Ground-state bootstrap of a Kerr oscillator and one linear mode with one- and two-photon driving

Bosonic modes a and b have, with no cut-off on the number of quanta,
  H = a†²a² − 4a†a − 0.5(a†² + a²) + 4b†b − 0.5(b† + b) + 0.25(a†b†a + a†ab).
Bound its lowest eigenvalue E₀ on both sides.

Bounds, including derived ones, are rounded outwards (lower ones down, upper ones up). Widths and growth factors come from the printed numbers, and keep two significant digits.

Means are taken in a ground state, averaged over a → −a and complex conjugation, so they are real. The equations of motion are
  [a, H] = 2a†a² + 0.25b†a + 0.25ab − a† − 4a
  [b, H] = 0.25a†a + 4b − 0.5
Stationarity, ⟨[O, H]⟩ = 0, gives
  O = b: 0.25⟨a†a⟩ + 4⟨b⟩ − 0.5 = 0
  O = a²: 4⟨a†a³⟩ + 0.5⟨a²b⟩ + 0.5⟨b†a²⟩ − 6⟨a²⟩ − 2⟨a†a⟩ − 1 = 0
  O = b²: 0.5⟨a†ab⟩ + 8⟨b²⟩ − ⟨b⟩ = 0
  O = a†ab: 0.25⟨a†²a²⟩ + ⟨a²b⟩ − ⟨b†a²⟩ + 4⟨a†ab⟩ − 0.25⟨a†a⟩ = 0
No operator lowers the ground energy, so ⟨O†[H, O]⟩ ≥ 0:
  O = a: −2⟨a†²a²⟩ − 0.5⟨a†ab⟩ + ⟨a²⟩ + 4⟨a†a⟩ ≥ 0
  O = a†: 2⟨a†²a²⟩ + 0.5⟨a†ab⟩ − ⟨a²⟩ + 0.5⟨b⟩ − 4 ≥ 0
  O = b: −0.25⟨a†ab⟩ − 4⟨b†b⟩ + 0.5⟨b⟩ ≥ 0
  O = b†: 0.25⟨a†ab⟩ + 4⟨b†b⟩ − 0.5⟨b⟩ + 4 ≥ 0
  O = a†a: 2⟨a²⟩ ≥ 0
  O = a†b: 2⟨a†²b†a²b⟩ − 0.25⟨a†²a²b⟩ + 0.5⟨a†b†ab²⟩ − ⟨b†a²b⟩ − 4⟨a†b†ab⟩ + 0.5⟨b†b²⟩ − 8⟨b†b⟩ + 0.5⟨b⟩ ≥ 0

For a short certificate, H equals −7.6 + v†Gv, where the positive pivots of G's Gaussian elimination show that it is a sum of squares:
  v = (a², b, a†a, a†², 1), G = [0.085, 0, 0.135, 0, −0.555; 0, 4, 0.25, 0, −0.5; 0.135, 0.25, 0.887, −0.135, −2.4995; 0, 0, −0.135, 0.028, 0.325; −0.555, −0.5, −2.4995, 0.325, 7.544], pivots ≈ 0.085, 4.0, 0.66, 2.6×10⁻⁴, 0.021
So E₀ ≥ −7.6.

By themselves, squares O†O with O above weight 2 add nothing, since their leading terms can't cancel. They count in the rows that impose both ⟨O†O⟩ ≥ 0 and ⟨O†[H, O]⟩ ≥ 0. The weights are 1 for a and 2 for b. The table has the least and greatest ⟨H⟩ that the constraints allow, for all O up to a weight, from exactly checked semidefinite duals. The width between them is relative to 0.979, the best upper bound's gain over the best coherent state, whose energy is about −6.254.

constraints | free moments | lower | upper | width | seconds
squares only | 11 | −7.571 | none | — | 0.01
both, weight 2 | 8 | −7.501 | −2.433 | 5.2 | 0.03
both, weight 3 | 21 | −7.501 | −2.433 | 5.2 | 0.2
both, weight 4 | 32 | −7.2400 | −7.221 | 0.019 | 0.2
both, weight 5 | 58 | −7.2330592 | −7.2300 | 0.0031 | 3
both, weight 6 | 80 | −7.233054414 | −7.233054372 | 4.3×10⁻⁸ | 7

A trial state with 30 oscillator states a mode gives E₀ ≤ −7.233054413. With constraints left out at weight 4, each bound's distance from the opposite end of the best interval, [−7.233054414, −7.233054413], grows by the factor in brackets:

restriction | lower | upper
O above weight 2 only annihilates | −7.501 (×39) | −2.433 (×400)
O above weight 2 has at most one creation operator | −7.258 (×3.6) | −7.186 (×3.9)
no O above weight 2 mixes modes | −7.298 (×9.4) | −6.871 (×30)
⟨O†[H, O]⟩ ≥ 0 only to weight 3, stationarity kept | −7.268 (×5.0) | −7.199 (×2.8)
⟨O†O⟩ only to weight 3 | −7.319 (×12) | −7.108 (×10)

With ⟨H⟩ at most the trial state's energy, the constraints bound other means, beside uncertified values.

mean of | certified at weight 4 | an optimum with squares only
a†a | [2.69, 2.97] | 2.83
b†b | [0.0029, 0.0044] | 0.0035
a†²a² | [5.5, 6.7] | 5.81
a†² + a² | [4.020, 4.067] | 4.08
a†b†ab | [0.0115, 0.0157] | not fixed

The best coherent state, rounded to a = 1.6 and b = 0, gives E₀ ≤ −6.246. On the Fock states |1, 0⟩, |3, 0⟩, |3, 1⟩, |5, 0⟩, |7, 0⟩,
  H = [−4, −0.5√6, 0, 0, 0; −0.5√6, −6, 0.25, −√5, 0; 0, 0.25, −2, 0, 0; 0, −√5, 0, 0, −0.5√42; 0, 0, 0, −0.5√42, 14],
and the vector (0.38, 1, −0.05, 0.33, 0.05) gives E₀ ≤ −7.220. The ratio ⟨a†²a²⟩/⟨a†a⟩² is in [0.62, 0.93], so the number distribution is narrower than Poisson's.